Zero-point energy of AlH₂ with the exact kinetic energy

In AlH₂, let ρ₁ and ρ₂ be the vectors from the central Al to the two H atoms, in units of 1.598 Å, and θ the angle between them. Put uᵢ = 1/|ρᵢ|, zᵢ = 1 − uᵢ and d = cos θ + 0.469. With the commonest isotopes and the centre of mass removed, in cm⁻¹,

H = −6.55(∇₁² + ∇₂²) − (0.4946∇₁ + 0.4946∇₂)² + V₁ + V₂ + 6.55(u₁² + u₂²)(1110d² − 420d³) + W,
Vᵢ = 122000zᵢ² − 25000zᵢ³ + 10000zᵢ⁶,
W = −1900z₁z₂ − 2600(z₁u₁d + z₂u₂d).

The potential was fitted to B3LYP/def2-TZVPP gradients near equilibrium, except for the sixth powers, which were added to keep each Vᵢ above most of its quadratic term. The rounded numbers define H. Bound the lowest of its levels E₀ ≤ E₁ ≤ … with zero angular momentum and no exchange symmetry imposed. All claims are about this model, not about experiment.

Bounds, including any figure marked "at least", are rounded outwards (lower ones down, upper ones up), and the coefficients of inequalities in the safe direction. Gaps and percentages come from the printed bounds.

Three steps lead to a solvable operator below H. The term with the sum of gradients is the central Al atom's kinetic energy, which is nonnegative and is dropped. By Sturm's theorem Vᵢ ≥ 105000zᵢ². And completing squares, −1900z₁z₂ ≥ −950(z₁² + z₂²) and −2600zᵢuᵢd ≥ −2350zᵢ² − 110·6.55uᵢ²d².

At zero angular momentum ψ depends only on the lengths ρᵢ and on c = cos θ, and on ρ₁ρ₂ψ each −∇ᵢ² acts as −∂²/∂ρᵢ² + uᵢ²L², with L² = −∂_c(1 − c²)∂_c. What is left therefore separates, since both bonds see the same angular operator L² + 1000d² − 420d³. Its lowest levels λ are at least 26.9, 80.88 and 132.89, as found in Legendre polynomials with the potential among high degrees replaced by its minimum.

Each bond is then a Kratzer problem k(−∂²/∂ρ² + λu²) + Dz², with levels D(1 − g/n²) for g = D/k and n = v + ½ + √(g + λ + ¼), v = 0, 1, …. For Al–H, k = 6.55 and D = 105000 − 950 − 2350 = 101700, so g ≈ 15526.7 and the lowest has n − √g ≈ 0.608896 and an energy of at least 986.68. Adding the two bonds' energies at the same λ, for quanta (v₁, v₂, angular), gives E₀ ≥ 1973.36 from (0, 0, 0), E₁ ≥ 2667.22 from (0, 0, 1), E₂ ≥ 3331.26 from (0, 0, 2) and E₃ ≥ 3562.94 from (0, 1, 0) (300 ms).

That bound on E₀ is 214.3 under the best upper bound below, or 9.8% of E₀. In the best trial state below (uncertified), the central atom's kinetic energy accounts for 41.1 of it, the lowered stretching curves for 124.7 and the cross terms for 43.2; the other 5.3 is gained by relaxing the state.

Now take ρ₁^134.4 exp(−134ρ₁) ρ₂^134.4 exp(−134ρ₂) (1 − cos θ)^21(1 + cos θ)^8 times a polynomial in ρ₁, ρ₂ and cos θ. All integrals are rational multiples of its norm (4.1 s). The Ritz energy ε is an upper bound, and with E₁ ≥ 2667.22 and the variance σ², Temple's lower bound is ε − σ²/(2667.22 − ε), provided that the denominator is positive.

degree | functions | ε | σ² | Temple's bound | gap/E₀
0 | 1 | 2208 | 17910 | 2168 | 1.8%
2 | 10 | 2191 | 6821 | 2176 | 0.69%
4 | 35 | 2188.4 | 2339 | 2183.4 | 0.23%
6 | 84 | 2187.9 | 863.3 | 2186.0 | 0.087%
8 | 165 | 2187.67 | 368.6 | 2186.89 | 0.036%
10 | 286 | 2187.63 | 172.9 | 2187.26 | 0.017%

So 2187.26 ≤ E₀ ≤ 2187.63 for AlH₂. The harmonic frequencies of this H are 1843.4, 1797.7 and 791.0, and half their sum, 2216.05, is too high by at least 28. The best state has ⟨zᵢ⟩ = 0.0102 and ⟨d⟩ = 0.00095, uncertified.

Gaps and ratios use the printed bounds unless stated. Intermediate decimals and uncertified values are each rounded from full precision, but the half sum and the gain from relaxing use the printed ones. The final lower bound is the row of degree 10.